Blume–Emery–Griffiths model on the cubic lattice of linked octahedra, with J₁, J₂, J₃, K₁, h and D

The infinite cubic lattice of linked octahedra consists of the integer points (x, y, z) with exactly two coordinates divisible by 3, with metric R² = x² + y² + z². Each site has a spin S = 0 or ±1, and H = Σ J SᵢSⱼ + Σ K Sᵢ²Sⱼ² + Σ D Sᵢ² − Σ h Sᵢ, counting each pair once, with couplings labelled by symmetry class.

class | R² | example | pairs per site
1 | 1 | (1,0,0) to (2,0,0) | 1/2
2 | 2 | (1,0,0) to (0,1,0) | 2
3 | 4 | (−1,0,0) to (1,0,0) | 1/2

Bound the ground-state energy per site, E₀, for (J₁, J₂, J₃, K₁, h, D) = (8, −2, −2, 9, 3, 7), (6, 3, −2, 1, 1, 4) and (20, 9, 1, 4, 12, 1).

With spatial averages M = ⟨S⟩, Q = ⟨S²⟩, C = ⟨SᵢSⱼ⟩ and X = ⟨Sᵢ²Sⱼ²⟩, the energy per site is E = (1/2)J₁C₁ + 2J₂C₂ + (1/2)J₃C₃ + (1/2)K₁X₁ − hM + DQ. An inequality that holds in every state of a small cluster can be averaged over all the cluster's symmetry images. That makes it a linear constraint on these moments in any configuration, periodic or not. Below, a, b, c, … are the values on a cluster's sites, in order, and brackets give the classes of their pairs. Each step adds a constraint that the last optimum violates, and minimizes E again. The steps were picked from a wider search, with the final certificate known.

For (8, −2, −2, 9, 3, 7), E = −3M + 7Q + 4C₁ − 4C₂ − C₃ + (9/2)X₁. Term by term, E ≥ −12 at the moments (M, Q, C₁, C₂, C₃, X₁) = (1, 0, −1, 1, 1, 0).
On the site a (1,0,0), the integer N = a has ⟨N⟩ = M and ⟨N²⟩ = Q, so N(N−1) ≥ 0 gives L₁ = −M + Q ≥ 0. It was −1 at the last optimum; now linear programming gives E ≥ −9 at (0, 0, −1, 1, 1, 0).
On (1,0,0), (0,1,0) [in class 2], (a−b)(a−b−1) ≥ 0 gives L₂ = Q − C₂ ≥ 0. It was −1; now E ≥ −5 at (1, 1, −1, 1, 1, 0).
On (1,0,0), (2,0,0) [in class 1], (a+b)(a+b−1) ≥ 0 gives L₃ = −M + Q + C₁ ≥ 0. It was −1; now E ≥ −2 at (0, 1, −1, 1, 1, 0).
On the sites of L₃, ab + a²b² ≥ 0 in all 3² states, so L₄ = C₁ + X₁ ≥ 0. It was −1; now E ≥ −1 at (1, 1, 0, 1, 1, 0).
On the sites of L₃, (a+b−1)(a+b−2) ≥ 0 gives L₅ = 1 − 3M + Q + C₁ ≥ 0. It was −1, but (1/2, 1/2, 0, 1/2, 1, 0) still reaches −1.
On (−1,0,0), (1,0,0) [in class 3], (b−a)(b−a−1) ≥ 0 gives L₆ = Q − C₃ ≥ 0. It was −1/2; now E ≥ −1/2 at (1/2, 1/2, 0, 1/2, 1/2, 0).
The certificate is E + 1/2 = 4L₂ + (3/2)L₃ + 2L₄ + (1/2)L₅ + L₆ + (5/2)X₁, in which no term is negative. From above, a search of periodic cells suggests S = +1 where x + y + z ≡ 0 mod 2; otherwise S = 0 (12-site cell). Per cell SᵢSⱼ sums to 0 over 6, 12 over 24 and 3 over 6 pairs, which matches the optimum, so E₀ = −1/2.
Relative to the ordering energy (a uniformly random configuration’s energy minus this one’s), 20/3 + 1/2 = 43/6, the gap went 160%, 119%, 63%, 21%, 7.0%, 7.0%, 0, and dropping one constraint reopens it to 49% (L₂), 21% (L₄), 7.0% (L₅) or 7.0% (L₆). Dropping just L₃ costs nothing. For general couplings the multipliers are −2J₂ on L₂, (12J₂ + 3J₃ − 2h + 6D)/4 on L₃, (J₁ − 4J₂ − J₃ − 2D)/2 on L₄, (2h − 4J₂ − J₃ − 2D)/4 on L₅, −J₃/2 on L₆ and (4J₂ + J₃ + K₁ + 2D − J₁)/2 on X₁. Varying h alone, the proof holds for 2 ≤ h ≤ 6. Below 2 the structure is beaten by S = 0 everywhere, with moments (0, 0, 0, 0, 0, 0).

For (6, 3, −2, 1, 1, 4), E = −M + 4Q + 3C₁ + 6C₂ − C₃ + (1/2)X₁. With L₁ to L₆, E ≥ −15/2 at (−1, 0, −1, −1, 0, 1).
On the sites of L₃, (a+b)(a+b+1) ≥ 0 gives L₇ = M + Q + C₁ ≥ 0. It was −2; now E ≥ −6 at (0, 0, 0, −1, 0, 0).
On the sites of L₂, (a+b)(a+b−1) ≥ 0 gives L₈ = −M + Q + C₂ ≥ 0. It was −1; now E ≥ −11/2 at (0, 1, −1, −1, 1, 1).
On the equilateral triangle a (1,0,0), b (0,1,0), c (0,0,1) [all pairs in class 2], (a+b+c)(a+b+c−1) ≥ 0 gives L₉ = −M + Q + 2C₂ ≥ 0. It was −1; now E ≥ −5/2 at (0, 1, −1, −1/2, 1, 1).
On the sites of L₉, ab + ac + bc ≥ −1 in all 3³ states, so L₁₀ = 1 + 3C₂ ≥ 0. It was −1/2; now E ≥ −5/3 at (0, 2/3, −2/3, −1/3, 2/3, 2/3).
The certificate is E + 5/3 = (3/2)L₃ + (1/2)L₄ + L₆ + L₇ + (1/2)L₉ + (5/3)L₁₀. Take S = −1 at (0,−1,0), (2,0,0), (0,1,0), (1,0,3); S = +1 at (−1,0,0), (1,0,0), (0,2,0), (0,1,3); otherwise S = 0, with periods (3,3,0), (3,0,3), (0,3,3) (12-site cell). Per cell SᵢSⱼ sums to −4 over 6, −8 over 24 and 4 over 6 pairs, which matches the optimum, so E₀ = −5/3.
Relative to the ordering energy, 26/9 + 5/3 = 41/9, the gap went 128%, 95%, 84%, 18%, 0, and dropping one constraint reopens it to 11% (L₃), 7.3% (L₄), 7.3% (L₆), 40% (L₇), 3.7% (L₉) or 18% (L₁₀). As Q = 2/3 − (1/2)L₃ + (1/2)L₇ + L₉ − (2/3)L₁₀, any configuration within ε of E₀ has 2/3 − (2/5)ε ≤ Q ≤ 2/3 + 2ε.

For (20, 9, 1, 4, 12, 1), E = −12M + Q + 10C₁ + 18C₂ + (1/2)C₃ + 2X₁. With L₁ to L₁₀, E ≥ −89/6 at (1/3, 1, −2/3, −1/3, −1, 2/3).
On the sites of L₃, −a² − b² + a²b² ≥ −1 in all 3² states, so L₁₁ = 1 − 2Q + X₁ ≥ 0. It was −1/3; now E ≥ −85/6 at (1/3, 1, −2/3, −1/3, −1, 1).
On (−1,0,0), (1,0,0), (0,1,0) [ac, bc in class 2; ab in 3], (a+b+c)(a+b+c−1) ≥ 0 gives L₁₂ = −3M + 3Q + 4C₂ + 2C₃ ≥ 0. It was −4/3; now E ≥ −83/6 at (1/3, 1, −2/3, −1/3, −1/3, 1).
On the sites of L₃, −a − b + a² + b² + ab − a²b² ≥ 0 in all 3² states, so L₁₃ = −2M + 2Q + C₁ − X₁ ≥ 0. It was −1/3; now E ≥ −161/12 at (0, 1, −1, −1/3, −5/6, 1).
On the regular octahedron a (0,0,−1), b (0,−1,0), c (−1,0,0), d (1,0,0), e (0,1,0), f (0,0,1) [ab, ac, ad, ae, bc, bd, bf, ce, cf, de, df, ef in 2; af, be, cd in 3], N = a+b+c+d+e+f has ⟨N⟩ = 6M and ⟨N²⟩ = 6Q + 24C₂ + 6C₃, so N(N−1) ≥ 0 gives L₁₄ = −M + Q + 4C₂ + C₃ ≥ 0. It was −7/6; now E ≥ −77/6 at (0, 1, −1, −1/3, 1/3, 1).
The certificate is E + 77/6 = (17/2)L₃ + (16/3)L₁₀ + (7/2)L₁₁ + (3/2)L₁₃ + (1/2)L₁₄ + 4(1 − Q). Take S = −1 at (0,−1,0), (2,0,0), (0,1,0), (0,0,1), (1,0,3), (0,0,4); otherwise S = +1, with periods (3,3,0), (3,0,3), (0,3,3) (12-site cell). Per cell SᵢSⱼ sums to −6 over 6, −8 over 24 and 2 over 6 pairs, which matches the optimum, so E₀ = −77/6.
Relative to the ordering energy, 14/9 + 77/6 = 259/18, the gap went 14%, 9.3%, 6.9%, 4.1%, 0, and dropping one constraint reopens it to 19% (L₁₀), 8.1% (L₁₁), 3.5% (L₁₃) or 4.1% (L₁₄). Dropping just L₃ costs nothing. The simpler choice of S = −1 where x − y − z ≡ 1 mod 3; otherwise S = +1 (6-site cell) has moments (0, 1, −1, 0, −1, 1), so the certificate's nonzero term is L₁₀ = 1, and it lies (16/3)·1 = 16/3 above the lower bound.

The searches whose results were kept took 0.2 s.